Three proposed lower bounds for masses 5, 1 and 1 and charges −1, −1 and 8

In the 3D continuum (ħ = 1), three particles with masses 5, 1 and 1 and charges −1, −1 and 8 have
H = p₁²/10 + p₂²/2 + p₃²/2 + 1/r₁₂ − 8/r₁₃ − 8/r₂₃.
E is the bottom of the spectrum at zero total momentum, with no exchange symmetry imposed.
Test these claims.
(a) With reduced masses the bare state is exp(−20r₁₃/3 − 4r₂₃), where ⟨r₁₂⟩ ≤ 0.4484. Bazley's projection gives E ≥ −128/3 + min(1/0.4484, 12).
(b) Give each attracted particle half of p₃²/2, for reduced masses 10/7 and 2/3, and drop the repulsion: E ≥ −(10/7)·8²/2 − (2/3)·8²/2.
(c) p₃² = (p₁ + p₂)² ≤ 2p₁² + 2p₂² decouples the particles, with masses 5/11 and 1/3. Dropping the repulsion, E ≥ −(5/11)·8²/2 − (1/3)·8²/2.

Final and intermediate bounds are rounded outwards (lower ones down, upper ones up), with their coefficients rounded in the safe direction and the masses around a fixed centre up. Gaps come from the printed bounds.

1. A trial state. Any state's mean energy bounds E from above. Put r₁₂ = x + y, r₁₃ = x + z, r₂₃ = y + z, with volume r₁₂r₁₃r₂₃ dx dy dz. For the weight exp(−αx − βy − γz), let Π = αβγ. In units of 1/Π³, the overlap (the integral of 1) is 2(α + β + γ)(αβ + αγ + βγ) − 4Π, and the integral of 1/r₁₂ is 2α²β² + (α + β + γ)Π. By parts, ψ = e^(−F) has ⟨p²⟩ = ⟨∇²F⟩/2. Take ψ = exp(−3r₁₂/2 − 9r₁₃/2 − 2r₂₃).
ψ² has (α, β, γ) = (12, 7, 13), Π = 1092 and overlap 2·32·331 − 4·1092 = 16816. 1/r₁₂ gives 2·84² + 34944 = 49056, 1/r₁₃ gives 2·156² + 34944 = 83616 and 1/r₂₃ gives 2·91² + 34944 = 51506.
Then p₁² gives (3/2)·49056 + (9/2)·83616 = 449856, p₂² gives (3/2)·49056 + 2·51506 = 176596 and p₃² gives (9/2)·83616 + 2·51506 = 479284. The kinetic energy is 0.1·449856 + (1/2)·176596 + (1/2)·479284 = 372925.6 and the net attraction is −49056 + 8·83616 + 8·51506 = 1031920.
Multiplying the exponents by λ gives ⟨H⟩ ≤ 22.1769λ² − 61.3653λ. At λ ≈ 1.384, E ≤ −61.3653²/(4·22.1769) ≤ −42.450.

2. A bound that holds. Since p₃² = (p₁ + p₂)² = 0.27p₁² − 27p₂²/73 + (100/73)(0.73p₁ + p₂)², the kinetic energy is at least that of masses 2.13 and 1.59 around a fixed centre. Without 1/r₁₂ the ground state is exp(−17.04r₁₃ − 12.72r₂₃), at −68.16 − 50.88 = −119.04, and the next level is 38.16 higher. The bare ground state has ⟨r₁₂⟩ = 3/34.08 + 3/25.44 − (3·17.04² + 7·17.04·12.72 + 3·12.72²)/(2·29.76³) ≤ 0.1515, so by Cauchy–Schwarz 1/r₁₂ is at least 1/0.1515 times its projector. That lifts this one state and leaves the next level where it is.
E ≥ −119.04 + min(1/0.1515, 38.16) ≥ −112.440.

3. The claims.
(a) comes to −40.437 (rounded down), and is false: the trial state lies at least 2.013 below it. That state isn't an eigenfunction without repulsion. The term p₁·p₂ takes both signs, and a correlated state can make it negative.
(b) comes to −67.048 (rounded down), and is sound. The two atoms don't commute, but a sum of operators is at least the sum of their minima.
(c) comes to −25.213 (rounded down), and is false: the trial state lies at least 17.237 below it. That raises the kinetic energy, where a lower bound has to lower it.

Result: −67.048 ≤ E ≤ −42.450. Relative to the trial state's total binding, 42.450, the gaps are 165% (Bazley) and 57.9% (claim (b)).